A donor with three different masses

The masses along x, y and z are 1, 5/3 and 4. In effective atomic units H = ½p_x² + 0.3p_y² + 0.125p_z² − 1/r. Enclose E, the lowest level with odd parity under x → −x, even parity under y → −y and even parity under z → −z, in the 3D continuum.

Bounds are rounded outwards (lower ones down, upper ones up). Gaps and percentages come from the printed numbers.

Lowering every inverse mass to 0.25 leaves a Coulomb level with n = 2, so E ≥ −1/(2·0.25·2²) ≥ −0.5000. The kinetic energy contains 0.125(p_x² + p_y² + p_z²), 0.175(p_x² + p_y²) and 0.2p_x². Each can take part of the charge, as a Coulomb problem in 3, 2 and 1 dimensions with n ≥ 2, 3/2 and 1. Shares in the ratio 1 : 0.7875 : 0.4 give E ≥ −1/4.375 ≥ −0.2286. From above, the trial function r e^(−λr) with nℓ, abs(m) = 2p, 1 has ⟨H⟩ = 0.385λ² − 0.5λ, and λ = 0.65 gives E ≤ −0.1623.

To prove E ≥ ε, show that H − ε has no negative eigenvalue. For a share t of the kinetic energy, write H − ε = [t(p² + λ²)/2 − 1/r] + W. The bracket is diagonal in the Sturmians, which are Coulomb functions with the common exponent λ and ⟨1/r⟩ = 1. Its entries are tλn − 1, with n = radial nodes + ℓ + 1, so only the first few are negative. W is a sum of squares ‖Xψ‖². Projecting each Xψ on a few Sturmians can only lower it, and leaves a finite matrix (Bazley–Fox).

Take t = 0.25, λ = 1.25 and ε = −0.1954, so that W = 0.375p_x² + 0.175p_y² + 0.0000875. Drop the last term, which is positive. Let c₁ to c₈ be ψ's coefficients on (nℓ, abs(m)) = (2p, 1), (3p, 1), (4p, 1), (4f, 3), (4f, 1), (5p, 1), (5f, 3), (5f, 1). The bracket is nonnegative on all others, and on these it gives
  −0.375c₁² − 0.0625c₂² + 0.25c₃² + 0.25c₄² + 0.25c₅² + 0.5625c₆² + 0.5625c₇² + 0.5625c₈².
Projected on n ≤ 4, the term in p_x² adds
  0.5506(c₁ + (33/74)c₂ − (8√10/185)c₃ − (18/37)c₄ + 0.3768c₅ − (6√5/185)c₆ − (9√2/74)c₇ + (9√30/370)c₈)²
  + 0.6271(c₂ + (7√10/55)c₃ + (1/33)c₄ − (√15/165)c₅ − (4√5/55)c₆ − (3√2/11)c₇ + (3√30/55)c₈)²
  + 0.5369(c₃ + (√10/42)c₄ − (√6/42)c₅ + (√2/2)c₆ + (2√5/21)c₇ − (2√3/21)c₈)²
  + 0.2679(c₄ + (√2/4)c₇)²
  + 0.2679(c₅ + (√2/4)c₈)²
  + 0.2344(c₆)²
  + 0.2344(c₇)²
  + 0.2344(c₈)².
The term in p_y² adds
  0.08333(c₁ + (3/8)c₂ − (√10/10)c₃ + (3/2)c₄ + (√15/10)c₅ − (3√5/40)c₆ + (3√2/8)c₇ + (√30/40)c₈)²
  + 0.08203(c₂ − (√5/5)c₆ + √2 c₇ + (√30/15)c₈)².
The sum has the diagonal 0.259, 0.768, 0.907, 0.839, 0.611, 1.10, 1.15, 0.923. Eliminating c₈ down to c₁ gives the pivots 0.923, 1.15, 1.09, 0.592, 0.797, 0.789, 0.575, 0.041. With no negative pivots, E ≥ −0.1954.

Now every square is projected on n ≤ N + 1 and ℓ ≤ max ℓ + 1. The upper bound is Rayleigh–Ritz's on n ≤ N, with its own λ, and both are checked in interval arithmetic.
N | max ℓ | functions | λ | t | lower | upper | gap/binding | seconds, given λ
2 | 1 | 1 | 1.2 | 0.25 | −0.192 | −0.162 | 0.17 | 0.04
3 | 2 | 2 | 1 | 0.24 | −0.1834 | −0.162 | 0.12 | 0.05
4 | 3 | 5 | 1.2 | 0.24 | −0.1752 | −0.1724 | 0.016 | 0.05
6 | 5 | 14 | 1.2 | 0.24 | −0.17402 | −0.17371 | 0.0018 | 0.05
8 | 7 | 30 | 1.2 | 0.24 | −0.173924 | −0.173872 | 3.0e-4 | 0.05
11 | 10 | 70 | 1.5 | 0.15 | −0.1738986 | −0.1738903 | 4.8e-5 | 0.07
15 | 11 | 154 | 1.5 | 0.15 | −0.17389459 | −0.17389369 | 5.2e-6 | 0.1
21 | 13 | 336 | 2 | 0.086 | −0.173893950 | −0.173893891 | 3.4e-7 | 0.3
The binding energy obeys 0.173893891 ≤ −E ≤ 0.173893950, and relative gaps use its lower end. The earlier lower bounds fall short of the best upper one by 188% (heaviest mass), 31% (split charge) and 12% (the worked projection).

At N = 11 and ε = −0.1738986, W = 0.425p_x² + 0.225p_y² + 0.05p_z² + 0.0051486. Without the term in p_x², the bound is −0.55; without p_y², the bound is −0.216; without p_z², the bound is −0.186.

Keeping only the lowest angular momenta, at N = 11 and the same λ, with t searched afresh:
max ℓ | its weight in ψ at N = 21 (uncertified) | lower | upper
1 | 0.9344 | −0.186 | −0.162
3 | 0.0615 | −0.17484 | −0.1727
5 | 0.0038 | −0.173964 | −0.17378
7 | 2.5e-4 | −0.1739029 | −0.173882

The best Ritz function's moments (uncertified), with the first trial's in brackets, are ⟨1/r⟩ ≈ 0.348 (0.325), ⟨x²⟩ ≈ 11.6 (10.7), ⟨y²⟩ ≈ 2.73 (3.55), ⟨z²⟩ ≈ 1.52 (3.55), ⟨p_x²⟩ ≈ 0.235 (0.254), ⟨p_y²⟩ ≈ 0.109 (0.0845) and ⟨p_z²⟩ ≈ 0.189 (0.0845).

Other levels, bounded the same way:
sector | level | lower | upper | level − E ≥ | ≤
even in x, even in y, even in z | 1 | −0.89944 | −0.89934 | −0.72555 | −0.72544
even in x, even in y, odd in z | 1 | −0.29923 | −0.29921 | −0.12534 | −0.12531
even in x, odd in y, even in z | 1 | −0.21647 | −0.21646 | −0.04258 | −0.04256

Varying the mass along z:
mass along z | binding at least | at most
1.2 | 0.14259 | 0.14261
2.8 | 0.16520 | 0.16521
4 | 0.17389 | 0.17390
5.6 | 0.18157 | 0.18158